The second light-hole miniband of a GaAs/AlGaAs superlattice with three layers in 13 nm

At zero in-plane momentum, a light hole's envelope u(z) has H = −(d/dz) p (d/dz) + V, with p = (38.1/m) meV nm² for a relative mass m. These model layers repeat without end:

layer | material | d (nm) | V (meV) | m
1 | Al0.4Ga0.6As | 2 | 200 | 0.13
2 | GaAs | 8 | 0 | 0.09
3 | Al0.1Ga0.9As | 3 | 50 | 0.1

Enclose miniband 2 for all Bloch vectors, in meV.

All bounds are rounded outwards (lower ones down, upper ones up). Widths, gaps and percentages come from the printed bounds.

A free (Neumann) cut lets u jump, so it can only lower the levels. A hard (Dirichlet) one forces u = 0, and can only raise them. Neither leaves any dependence on the Bloch vector. Cutting all three interfaces leaves boxes with levels V + p(jπ/d)², from j = 0 if free and j = 1 if hard. Here p ≈ 293, 423.3, 381 and pπ²/d² ≈ 723, 65.3, 418. Rounded outwards, the free levels start 0, 50, 65 and the hard ones 66, 262, 468.

Each level is certified by a count. A layer's solution with end values u and w gives ⟨H − E⟩ = a(u² + w²) − 2buw, where q = √(|E − V|/p), a = pq cot qd and b = pq/sin qd (hyperbolic if E < V). Adding these forms gives an exact Schur complement, a cyclic matrix in which neighbouring interfaces couple by −b (the last by +b if u is antiperiodic). So the levels below E number Σ ⌊qd/π⌋, over layers with E > V, plus that matrix's negative pivots (Wittrick–Williams).

By Floquet theory the bottom of miniband 2 is the second antiperiodic level. At E = 83.6, with p and q unrounded in the later columns:

layer | E − V | q | qd | a | b
1 | −116.4 | 0.6302 | 1.260 | 216.99 | 113.89
2 | 83.6 | 0.4444 | 3.555 | 428.72 | −468.18
3 | 33.6 | 0.2970 | 0.891 | 91.48 | 145.50

From the interface before layer 1, the diagonal is 308.47, 645.71, 520.20 and the corner entry 145.50. These rounded entries have pivots 308, 604, 0.36, of the same signs as the exact ones, so the count is 1 + 0 = 1 and the bottom is above 83.6.

The top of miniband 2 is the second periodic level. At E = 109.5:

layer | E − V | q | qd | a | b
1 | −90.5 | 0.5557 | 1.111 | 202.42 | 120.22
2 | 109.5 | 0.5086 | 4.069 | 161.54 | −269.17
3 | 59.5 | 0.3952 | 1.186 | 61.06 | 162.47

From the interface before layer 1, the diagonal is 263.48, 363.96, 222.60 and the corner entry −162.47. These rounded entries have pivots 263, 309, −0.65, of the same signs as the exact ones, so the count is 1 + 1 = 2 and the top is below 109.5.

Bisecting on the same count gives the levels for each choice of cut:

cut at | bottom ≥ | top ≤ | excess over the last row's width | time
every interface | 50 | 262 | 723% | –
middle of layer 1 only | 83.50 | 110.13 | 3.3% | 34 ms on average
middle of layer 2 only | 31.7 | 125.8 | 265% | –
middle of layer 3 only | 81.9 | 130.8 | 90% | –
no cut | 83.64 | 109.41 | – | 18 ms

With no cut, the bottom is also at most 83.65 and the top at least 109.40, so the width lies in [25.75, 25.77]. Miniband 1 ends in [28.19, 28.20], so the gap below lies in [55.44, 55.46]. Miniband 3 starts in [164.27, 164.28], so the gap above lies in [54.86, 54.88].